A lower bound from overlapping impurity models for a 12-site piece of the triangular lattice in the attractive Hubbard model

The sites, with one orbital each, lie on a triangular grid:

     1
   2   3   4   5
 6   7   8   9
      10  11
        12

The 22 nearest-neighbour bonds are 1–2–3–4–5, 6–7–8–9, 10–11–12, 1–3, 2–6, 2–7, 3–7, 3–8, 4–8, 4–9, 5–9, 7–10, 8–10, 8–11, 9–11 and 10–12. The Hamiltonian is H = −t Σ hᵢⱼ + U Σ nᵢ↑nᵢ↓, where hᵢⱼ = Σσ (c†ᵢσ cⱼσ + h.c.) hops along a bond. Here t = 1 and U = −2, so energies are in units of t.

We bound E₀, the lowest energy of this finite lattice model with 12 electrons, by writing H as small impurity models plus free electrons.

Bounds are rounded outwards (lower ones down, upper ones up). Gaps and their percentages come from the printed numbers.

The one-electron levels are −4.155, −2.532, −1.912, −0.618, −0.400, 0.237, 0.714, 1.263, 1.586, 1.618, 2 and 2.199, so 12 free electrons close a shell below a gap of 0.477. The best determinant found gives −24.941 and a Lanczos vector of spin 0 over 853,776 determinants gives E₀ ≤ −25.611. The difference, 0.670, serves as the correlation energy.

Let P be the spin-summed density matrix of free electrons at a temperature τ. For τ = 0.5, the best of seven tried for single sites, the chemical potential is 0.39 and the occupations, each rounded from its full value, are over 1.99, 1.99, 1.98, 1.77, 1.66, 1.15, 0.69, 0.30, 0.17, 0.16, 0.08 and 0.05. In P, site i is tied to just one other orbital, its bath fᵢ ∝ Σ Pᵢⱼcⱼ over j ≠ i. Since −2n↑n↓ = −(n − 1)² − (n − 1), we take from H, for each site, the two-orbital piece −(nᵢ − 1)² − vΣσ(c†ᵢσfᵢσ + h.c.) + a(nᵢ − 1) + b(Σσ f†ᵢσfᵢσ − 1), with fᵢ normalized. What remains has no interaction, and the lowest energies of all the parts add up to a lower bound, although the fᵢ overlap. A piece's lowest energy is taken over all electron numbers. Below, fᵢ is row i of 100P, rounded and without its smallest entries, for the first of the equivalent sites; v, a and b are tuned; and the slack is the piece's mean in the symmetry-averaged trial state less its bound.

sites | fᵢ ∝ | v | a | b | energy ≥ | slack
1, 6 | 49c₂ + 45c₃ − 19c₇ − 18c₆ − 12c₈ + 8c₁₁ + 8c₁₂ − 7c₁₀ − 6c₄ | 0.48 | −0.28 | −0.17 | −1.5973 | 0.058
2 | 49c₁ + 49c₆ + 32c₃ + 32c₇ − 15c₈ − 9c₄ − 9c₁₀ + 4c₅ + 4c₁₂ | 0.53 | 0.13 | 0.04 | −1.6806 | 0.060
3, 7 | 45c₁ + 40c₄ + 35c₈ + 32c₂ + 26c₇ − 19c₆ − 13c₁₁ − 12c₉ − 11c₅ − 5c₁₀ − 4c₁₂ | 0.49 | −0.06 | −0.12 | −1.6046 | 0.092
4, 10 | 46c₅ + 40c₃ + 34c₉ + 32c₈ − 13c₁₁ − 12c₁₀ − 9c₂ − 7c₆ − 6c₁ − 5c₇ − 3c₁₂ | 0.48 | −0.19 | −0.25 | −1.5869 | 0.113
5, 12 | 46c₄ + 45c₉ − 17c₈ − 11c₃ − 10c₁₁ + 8c₆ + 5c₁₂ + 4c₂ − 4c₇ − 3c₁₀ | 0.42 | −0.28 | −0.2 | −1.4875 | 0.085
8 | 35c₃ + 35c₇ + 32c₄ + 32c₁₀ + 31c₉ + 31c₁₁ − 17c₅ − 17c₁₂ − 15c₂ − 12c₁ − 12c₆ | 0.59 | 0.22 | 0.15 | −1.7859 | 0.074
9, 11 | 45c₅ + 44c₁₁ + 34c₄ + 31c₈ − 13c₇ − 13c₁₀ − 12c₃ − 10c₁₂ + 8c₆ | 0.5 | −0.03 | −0.08 | −1.6210 | 0.101

The 12 pieces add up to at least −19.2611. H's one-body matrix less theirs has eigenvalues e = −2.7177, −1.1079, −0.2440, 0.5485, 0.5519, 0.5535, 0.5564, 0.5791, 0.7538, 0.8599, 1.0075 and 1.4390, and the remainder is Σ e(n − 1) over those orbitals. With 12 electrons Σ e(n − 1) is at least −7.612, so E₀ ≥ −7.612 − 19.2611 = −26.8731. The 12 pieces' slacks add up to 1.032, which is 82% of the 1.2621 between this and the upper bound. The pieces take so much hopping that the gap at the Fermi level shrinks from 0.477 to almost nothing in the remainder.

With P unrounded, τ sets how far the baths reach. A piece can also be a bond with its baths (orthogonalized to it and each other), any one-body terms and tuned shares of U. Each bound is found and verified in about 0.2 s for sites and 1.4 s for bonds, and gaps are shares of the correlation energy.

τ | neighbours' share of Σ Pᵢⱼ², i ≠ j | E₀ ≥ from 12 sites | gap | E₀ ≥ from 22 bonds | gap
0.1 | 77% | −27.397 | 267% | −26.225 | 92%
0.2 | 81% | −27.039 | 213% | −26.246 | 95%
0.3 | 83% | −26.882 | 190% | −26.256 | 96%
0.5 | 88% | −26.859 | 186% | −26.254 | 96%
0.7 | 92% | −26.874 | 189% | −26.269 | 98%
1 | 96% | −26.888 | 191% | −26.312 | 105%
2 | 99% | −27.030 | 212% | −26.418 | 120%

Without baths, the bounds and gaps are −30.760 (769%) for sites, −29.637 (601%) for bonds and −28.284 (399%) for triples. At best, −26.225 ≤ E₀ ≤ −25.611. At other U, the best of those temperatures give:

U | best determinant | E₀ ≤ | τ | E₀ ≥ from sites | gap | τ | E₀ ≥ from bonds | gap
−0.5 | −20.2827 | −20.3269 | 0.1 | −20.4836 | 355% | 0.1 | −20.3827 | 126%
−1 | −21.815 | −21.991 | 0.2 | −22.505 | 292% | 0.1 | −22.173 | 103%
−4 | −32.172 | −33.987 | 1 | −36.171 | 120% | 1 | −35.168 | 65%
−8 | −52.098 | −54.037 | 2 | −56.637 | 134% | 2 | −55.264 | 63%